Barta bounds for the 3dδ level of NeLi¹²⁺ at R = 1.5

An electron in ℝ³ has H = −½Δ − 10/r_A − 3/r_B in atomic units, with A and B fixed 1.5 apart. With ξ = (r_A+r_B)/1.5 and η = (r_B−r_A)/1.5, 3dδ is ρ²e^(2iφ)f(ξ)g(η), in cylindrical ρ and φ, where f has no node and g has no node. We enclose its energy E without any integral.

Bounds are rounded outwards (lower ones down, upper ones up). Gaps come from the printed bounds.

The atomic ψ = ρ²e^(2iφ)exp(−(10/3)r_A) has Hψ/ψ = −50/9 − 3/r_B, which has no floor. With both cusps, ρ²e^(2iφ)exp(−(10/3)r_A − r_B) has Hψ/ψ = −109/18 − (10/3)cos θ, where AB subtends θ at the electron, so −169/18 ≤ E ≤ −49/18.

For E = −(8/9)p², 2r_Ar_B(H−E) acts on fg as the sum of
X = −(ξ²−1)∂² − 6ξ∂ + p²(ξ²−1) − 19.5ξ and Y = −(1−η²)∂² + 6η∂ + p²(1−η²) − 10.5η.
X's lowest eigenvalue α and Y's lowest β grow with p and cancel at 3dδ, so α + β ≥ 0 at some p proves E ≥ −(8/9)p². By Barta's inequality they lie within the ranges of Xf/f and Yg/g for positive trial functions.

From below, take p = 2.9, t = (ξ−1)/(ξ+1) in [0,1), and f = (ξ+1)^(0.37) e^(−2.9ξ)h(t). Then Xf/f has the term (5.8×3.37 − 19.5)ξ ≥ 0.046, and the rest is −3.256 − 0.8769t − [t(1−t)²h″ + (3 − 12.86t − 1.74t²)h′]/h. Put h = exp(∫v dt) with v = 0.06. That makes the rest
−3.436 − 0.1089t + 0.1116t² − 0.0036t³,
whose turning and end values are −3.4360 at t = 0, −3.4630 at 0.50 and −3.4369 at 1. Adding the ξ term's 0.046, α ≥ −3.418.
Put g = exp(∫v dη) with v = 1.84 + 0.68η. Then Yg/g = 8.41 − 10.5η − 8.41η² − (1−η²)(4.0656 + 2.5024η + 0.4624η²) + 6η(1.84 + 0.68η)
= 4.3444 − 1.9624η − 0.7268η² + 2.5024η³ + 0.4624η⁴,
whose turning and end values are 3.5400 at η = −1, 4.8714 at −0.44, 3.5019 at 0.57 and 4.6200 at 1. So β ≥ 3.501, α + β ≥ 0.083, and E ≥ −(8/9)(2.9)² ≥ −7.48. Here and below, coefficients are shown rounded, but each step and value uses the exact ones.

From above, take p = 2.86, and f = (ξ+1)^(0.4) e^(−2.86ξ)h(t). Then Xf/f has the term (5.72×3.4 − 19.5)ξ ≤ −0.052, and the rest is −3.488 − 0.96t − [t(1−t)²h″ + (3 − 12.64t − 1.8t²)h′]/h. Put h = exp(∫v dt) with v = 0.07. That makes the rest
−3.698 − 0.0801t + 0.1358t² − 0.0049t³,
whose turning and end values are −3.6980 at t = 0, −3.7099 at 0.30 and −3.6472 at 1. Adding the ξ term's −0.052, α ≤ −3.699.
Put g = exp(∫v dη) with v = 2.11 + 0.25η. Then Yg/g = 8.1796 − 10.5η − 8.1796η² − (1−η²)(4.7021 + 1.055η + 0.0625η²) + 6η(2.11 + 0.25η)
= 3.4775 + 1.105η − 2.04η² + 1.055η³ + 0.0625η⁴,
whose turning and end values are −0.6600 at η = −1, 3.6622 at 0.40, 3.6217 at 0.80 and 3.6600 at 1. So β ≤ 3.663, α + β ≤ −0.036, and E ≤ −(8/9)(2.86)² ≤ −7.270.

At p = 2.9, α's floor −3.418 becomes −4.09 without the coefficient 0.06. At p = 2.9, β's floor 3.501 becomes −6.42 without the coefficient 1.84 and −0.54 without the coefficient 0.68. Without (ξ+1)^(0.37), Xf/f would fall like −2.1ξ and give no bound.

Tuning p and the polynomials in the two exponents, of the listed degrees in t and η, gives these bounds on E. It starts from a fit to the finite-difference results below. The slack is how far the floors lie under α and β at the true p.
degrees | lower | upper | gap/(−E) | slack under α, β | time
0, 0 | −18.6 | −4.3 | 195% | 0.7, 14 | 3 ms
0, 1 | −9.40 | −7.17 | 30% | 0.7, 4 | 30 ms
1, 2 | −7.43 | −7.31 | 1.6% | 0.001, 0.3 | 80 ms
1, 3 | −7.352 | −7.327 | 0.34% | 0.001, 0.04 | 80 ms
2, 4 | −7.3382 | −7.3370 | 0.016% | 8×10⁻⁵, 0.002 | 90 ms
3, 6 | −7.337565 | −7.337497 | 0.00093% | <10⁻⁶, 6×10⁻⁵ | 0.1 s
4, 8 | −7.3375458 | −7.3375437 | 2.9×10⁻⁵% | <10⁻⁶, 3×10⁻⁶ | 0.1 s

Finite differences, uncertified, give E ≈ −7.33754 and α = −β ≈ −3.657. At degree 2, the best Yg/g touches its floor at −1.00 (weight 0.07) and 0.57 (weight 0.93), the weights being the Lagrange multipliers of the search for the highest floor. As a distribution these have ⟨η⟩ = 0.46 and ⟨η²⟩ = 0.37, against the true 0.49 and 0.32.